Density-matrix bounds for cis-hex-3-ene-1,5-diyne (C₆H₄) as the C1–C2 bond stretches, (8e, 8o)

The model geometry is planar C2v, with these bond lengths in Å: C1–C2, C5–C6 1.20; C2–C3, C4–C5 1.41; C3–C4 1.33; C1–H1, C6–H4 1.05; C3–H2, C4–H3 1.09. Angles: C2–C1–H1 180°, C1–C2–C3 180°, C4–C5–C6 180°, C5–C6–H4 180°, H2–C3–C4 121°, C2–C3–C4 124°. Dihedral: C2–C3–C4–C5 0°. From there C1–C2 is set to r = 1, 1.2, 1.4, 1.7, 2, 2.4 and 3 Å, the pieces moving rigidly. At each point H is the Coulomb Hamiltonian of 8 electrons in the 8 natural orbitals of a ¹A′ CASSCF/6-31G solution, with 16 inner orbitals (14 a′, 2 a″) kept full. This finite model is defined by its integrals in double precision, and its lower bounds say nothing about the continuum.

Orbitals at 1.2 Å (Cs labels; main atomic weights):
1 (a′): σ(C1–C2); C2 2p 30%, C1 2s 27%, C1 2p 21%
2 (a′): σ(C1–H1); H1 1s 41%, C1 2p 36%
3 (a″): π(C1–C2); C1 2p 50%, C2 2p 48%
4 (a′): in-plane π(C1–C2); C1 2p 51%, C2 2p 48%
5 (a′): in-plane π*(C1–C2); C1/C2 2p 98%
6 (a″): π*(C1–C2); C1 2p 50%, C2 2p 46%
7 (a′): σ*(C1–C2, C1–H1); C1 2s 47%, H1 1s 32%
8 (a′): σ*(C1–C2, C1–H1); C1 2p 38%, C2 2s 27%, H1 1s 25%

E(r) is H's lowest singlet eigenvalue, in millihartree (mEh) from −229.301 hartree. The correlation energy will mean its depth below the restricted Hartree–Fock solution of H that is reached from Φ, the closed-shell determinant of these orbitals with most weight in that state. How do the lower bounds hold up along this path, and do MP2 or coupled cluster fall below them?

Energy bounds are rounded outwards (lower ones down, upper ones up), and MP2, CCSD and CCSD(T) energies towards E. The bounds' gaps, and the percentages that follow, come from the printed numbers.

⟨H⟩ is linear in the one- and two-electron density matrices (the moments), so its minimum under conditions that every state obeys is a lower bound, here certified in interval arithmetic. The minimizing moments are called the optimum. With annihilators a, occupations n = a†a and their total N, ⟨B†B⟩ ≥ 0 for any linear combination B of monomials aa (D), a†a† (Q) or a†a (G). For aaa (T1) or a†aa (T2), the three-electron terms cancel in ⟨B†B + BB†⟩ ≥ 0. The moments are spin-invariant, and obey the sum rules ⟨X(N − 8)⟩ = ⟨XS_z⟩ = 0 for X = 1 or a†a.

Full CI gives the trial state Ψ (¹A′), which is numerically exact, so the gaps below are the lower bounds' own slack.
r | natural occupations | weight of Φ | correlation energy | E ≤
1 Å | 1.99 1.98 1.96 1.96 0.04 0.04 0.02 0.01 | 0.95 | 103 | 21.167
1.2 Å | 1.98 1.98 1.94 1.94 0.06 0.06 0.02 0.01 | 0.92 | 129 | −129.618
1.4 Å | 1.98 1.97 1.90 1.89 0.11 0.10 0.04 0.02 | 0.88 | 162 | −94.772
1.7 Å | 1.98 1.93 1.78 1.77 0.23 0.22 0.08 0.02 | 0.75 | 222 | 37.10
2 Å | 1.98 1.82 1.52 1.51 0.48 0.47 0.19 0.02 | 0.51 | 267 | 144.87
2.4 Å | 1.98 1.54 1.21 1.21 0.79 0.78 0.47 0.02 | 0.23 | 330 | 211.73
3 Å | 1.98 1.21 1.06 1.06 0.94 0.94 0.79 0.02 | 0.10 | 247 | 234.240

Lower bounds, with each gap as a share of the correlation energy:
r | DQ | DQG | DQG+T1 | DQG+T1+T2
1 Å | −424 (432%) | 9.95 (11%) | 17.96 (3.1%) | 20.760 (0.40%)
1.2 Å | −731 (466%) | −144.21 (11%) | −134.70 (3.9%) | −130.463 (0.66%)
1.4 Å | −898 (496%) | −113.62 (12%) | −102.55 (4.8%) | −96.384 (1.0%)
1.7 Å | −1193 (554%) | 12.0 (11%) | 24.78 (5.5%) | 33.68 (1.5%)
2 Å | −1415 (584%) | 117.4 (10%) | 132.01 (4.8%) | 140.91 (1.5%)
2.4 Å | −1606 (551%) | 188.7 (7.0%) | 201.66 (3.1%) | 209.38 (0.71%)
3 Å | −1794 (821%) | 216.32 (7.3%) | 226.85 (3.0%) | 233.097 (0.46%)
mean seconds | 0.5 | 0.8 | 1.6 | 11

Next is the DQG optimum, uncertified. An eigenvalue is the least value of a condition's mean square over B with coefficients of norm 1 (– if above −10⁻⁵). At 3 Å another singlet is so close that the optimum may resemble a mixture of states.
r | DQG gap | largest difference from Ψ's occupations | T1 eigenvalue | T2 eigenvalue | gap closed by T1
1 Å | 11.217 | 0.0048 | −0.0048 | −0.0067 | 71%
1.2 Å | 14.592 | 0.0085 | −0.0070 | −0.0096 | 65%
1.4 Å | 18.848 | 0.015 | −0.0091 | −0.012 | 59%
1.7 Å | 25.1 | 0.011 | −0.022 | −0.029 | 51%
2 Å | 27.47 | 0.027 | −0.032 | −0.048 | 53%
2.4 Å | 23.03 | 0.12 | −0.081 | −0.13 | 56%
3 Å | 17.92 | 0.32 | −0.083 | −0.098 | 59%

At 1.2 Å, Ψ has the leading weights |22220000⟩ 0.922, |22111100⟩ 0.018, |22202000⟩ 0.016 (digits are occupations of that point's natural orbitals, in order). The DQG optimum violates T1, for example on orbitals 2 [σ(C1–H1)] and 7, 8 [σ*(C1–C2, C1–H1)]. Take B₁ = a₈↓a₈↑a₂↑ and B₂ = a₇↓a₇↑a₂↑ (braces are anticommutators).
rounded mean of | Ψ | DQG
{B₁†, B₁} = n₂↑n₈↑n₈↓ + (1−n₂↑)(1−n₈↑)(1−n₈↓) = 1 − n₂↑ − n₈↑ − n₈↓ + n₂↑n₈↑ + n₂↑n₈↓ + n₈↑n₈↓ | 0.0057 | 0.0045
{B₂†, B₂} = n₂↑n₇↑n₇↓ + (1−n₂↑)(1−n₇↑)(1−n₇↓) | 0.0039 | 0.0004
{B₁†, B₂} = [n₂↑ + (1−n₂↑)]a†₈↑a†₈↓a₇↓a₇↑ = a†₈↑a†₈↓a₇↓a₇↑ | 0.0025 | 0.0034
In the last column the cross term's size exceeds the Cauchy–Schwarz limit √(0.0045×0.0004) = 0.0013. For B = B₁ − B₂, ⟨B†B + BB†⟩ = 0.0045 + 0.0004 − 2×0.0034 = −0.0019, against 0.0046 in Ψ. Alone, this 2×2 block gives E ≥ −144.10, closing 0.8% of the gap.

That optimum also violates T2, for example on orbitals 2 [σ(C1–H1)], 4 [in-plane π(C1–C2)], 5 [in-plane π*(C1–C2)] and 8 [σ*(C1–C2, C1–H1)]. Take B₁ = a†₂↓a₈↑a₄↑ and B₂ = a†₂↓a₅↑a₂↑.
rounded mean of | Ψ | DQG
{B₁†, B₁} = (1−n₂↓)n₄↑n₈↑ + n₂↓(1−n₄↑)(1−n₈↑) = n₂↓ − n₂↓n₄↑ − n₂↓n₈↑ + n₄↑n₈↑ | 0.0326 | 0.0351
{B₂†, B₂} = n₂↑(1−n₂↓)n₅↑ + (1−n₂↑)n₂↓(1−n₅↑) | 0.0023 | 0.0003
{B₁†, B₂} = [(1−n₂↓) + n₂↓]a†₄↑a†₈↑a₅↑a₂↑ = a†₄↑a†₈↑a₅↑a₂↑ | −0.0058 | −0.0080
In the last column the cross term's size exceeds the Cauchy–Schwarz limit √(0.0351×0.0003) = 0.0032. For B = B₁ + 3B₂, ⟨B†B + BB†⟩ = 0.0351 + 9×0.0003 − 6×0.0080 = −0.0102, against 0.0185 in Ψ. Alone, this 2×2 block gives E ≥ −144.16, closing 0.3% of the gap.

At 2 Å, where the DQG gap is largest in mEh, Ψ has the leading weights |22220000⟩ 0.508, |22202000⟩ 0.102, |22111100⟩ 0.101. The DQG optimum violates T1, for example on orbitals 4 [in-plane π(C1–C2)], 5 [in-plane π*(C1–C2)] and 7 [σ*(C1–C2)]. Take B₁ = a₇↓a₇↑a₅↑ and B₂ = a₅↑a₄↓a₄↑.
rounded mean of | Ψ | DQG
{B₁†, B₁} = n₅↑n₇↑n₇↓ + (1−n₅↑)(1−n₇↑)(1−n₇↓) = 1 − n₅↑ − n₇↑ − n₇↓ + n₅↑n₇↑ + n₅↑n₇↓ + n₇↑n₇↓ | 0.678 | 0.714
{B₂†, B₂} = n₄↑n₄↓n₅↑ + (1−n₄↑)(1−n₄↓)(1−n₅↑) | 0.003 | −0.002
{B₁†, B₂} = [n₅↑ + (1−n₅↑)]a†₇↑a†₇↓a₄↓a₄↑ = a†₇↑a†₇↓a₄↓a₄↑ | −0.044 | −0.105
The last column's −0.002 for B₂ is already impossible, and the cross term makes it worse. For B = B₁ + 5B₂, ⟨B†B + BB†⟩ = 0.714 − 25×0.002 − 10×0.105 = −0.386, against 0.313 in Ψ. Alone, this 2×2 block gives E ≥ 117.8, closing 1.5% of the gap.

That optimum also violates T2, for example on orbitals 5 [in-plane π*(C1–C2)], 6 [π*(C1–C2)] and 7 [σ*(C1–C2)]. Take B₁ = a†₅↓a₇↑a₆↑ and B₂ = a†₇↓a₆↑a₅↑.
rounded mean of | Ψ | DQG
{B₁†, B₁} = (1−n₅↓)n₆↑n₇↑ + n₅↓(1−n₆↑)(1−n₇↑) = n₅↓ − n₅↓n₆↑ − n₅↓n₇↑ + n₆↑n₇↑ | 0.115 | 0.132
{B₂†, B₂} = n₅↑n₆↑(1−n₇↓) + (1−n₅↑)(1−n₆↑)n₇↓ | 0.059 | 0.000
{B₁†, B₂} = [n₆↑ + (1−n₆↑)]a†₇↑a†₇↓a₅↓a₅↑ = a†₇↑a†₇↓a₅↓a₅↑ | 0.022 | 0.048
In the last column B₂ has a mean square of about zero, which by Cauchy–Schwarz leaves no room for such a cross term. For B = B₁ − 2B₂, ⟨B†B + BB†⟩ = 0.132 + 4×0.000 − 4×0.048 = −0.060, against 0.263 in Ψ. Alone, this 2×2 block gains next to nothing.

At 3 Å, Ψ has the leading weights |22111100⟩ 0.109, |22220000⟩ 0.101, |21211010⟩ 0.084. The DQG optimum violates T1, for example on orbitals 3 [π(C1–C2)], 4 [in-plane π(C1–C2)] and 6 [π*(C1–C2)]. Take B₁ = a₆↑a₄↓a₄↑ and B₂ = a₆↑a₃↓a₃↑.
rounded mean of | Ψ | DQG
{B₁†, B₁} = n₄↑n₄↓n₆↑ + (1−n₄↑)(1−n₄↓)(1−n₆↑) = 1 − n₄↑ − n₄↓ − n₆↑ + n₄↑n₄↓ + n₄↑n₆↑ + n₄↓n₆↑ | 0.333 | 0.265
{B₂†, B₂} = n₃↑n₃↓n₆↑ + (1−n₃↑)(1−n₃↓)(1−n₆↑) | 0.000 | 0.003
{B₁†, B₂} = [n₆↑ + (1−n₆↑)]a†₄↑a†₄↓a₃↓a₃↑ = a†₄↑a†₄↓a₃↓a₃↑ | 0.000 | −0.114
In the last column the cross term's size exceeds the Cauchy–Schwarz limit √(0.265×0.003) = 0.028. For B = B₁ + 2B₂, ⟨B†B + BB†⟩ = 0.265 + 4×0.003 − 4×0.114 = −0.179, against 0.333 in Ψ. Alone, this 2×2 block, the better of two tried, gives E ≥ 216.34, closing 0.1% of the gap.

MP2, CCSD (iterated from the CISD amplitudes) and CCSD(T) are floating-point values for the same H, on the restricted Hartree–Fock solution that Φ relaxes to. A value below a lower bound is marked with the first rung that shows it. A – means that the method was not run, the reference being too poor, or did not converge. Unmarked values lie above E.
r | HOMO–LUMO gap (hartree) | MP2 | CCSD | CCSD(T)
1 Å | 0.97 | 34.6 | 21.84 | 21.65
1.2 Å | 0.75 | −116.6 | −128.11 | −128.40
1.4 Å | 0.59 | −84.7 | −91.7 | −92.2
1.7 Å | 0.44 | 70.6 | 43.6 | 37.23
2 Å | 0.41 | 329.0 | 161.8 | 44.1 < DQG
2.4 Å | 0.27 | 475.7 | – | –
3 Å | 0.18 | 349.6 | 258.6 | 258.3
CCSD(T) is below this H's exact energy at 2 Å, by at least 140.91 − 44.1 = 96.81 mEh (36% of the correlation energy).

One point's lower bound and another's upper bound enclose E(3 Å) − E(1.2 Å), which the trial energies put at 363.858.
conditions | at least | at most | width over that
DQG | 216.32 − (−129.618) = 345.938 | 234.240 − (−144.21) = 378.45 | 8.9%
DQG+T1 | 226.85 − (−129.618) = 356.468 | 234.240 − (−134.70) = 368.94 | 3.4%
DQG+T1+T2 | 233.097 − (−129.618) = 362.715 | 234.240 − (−130.463) = 364.703 | 0.55%
DQG proves that 1.2 Å is the lowest of these points in this orbital space, whereas DQ cannot rule out 1 Å, 1.4 Å, 1.7 Å, 2 Å, 2.4 Å or 3 Å.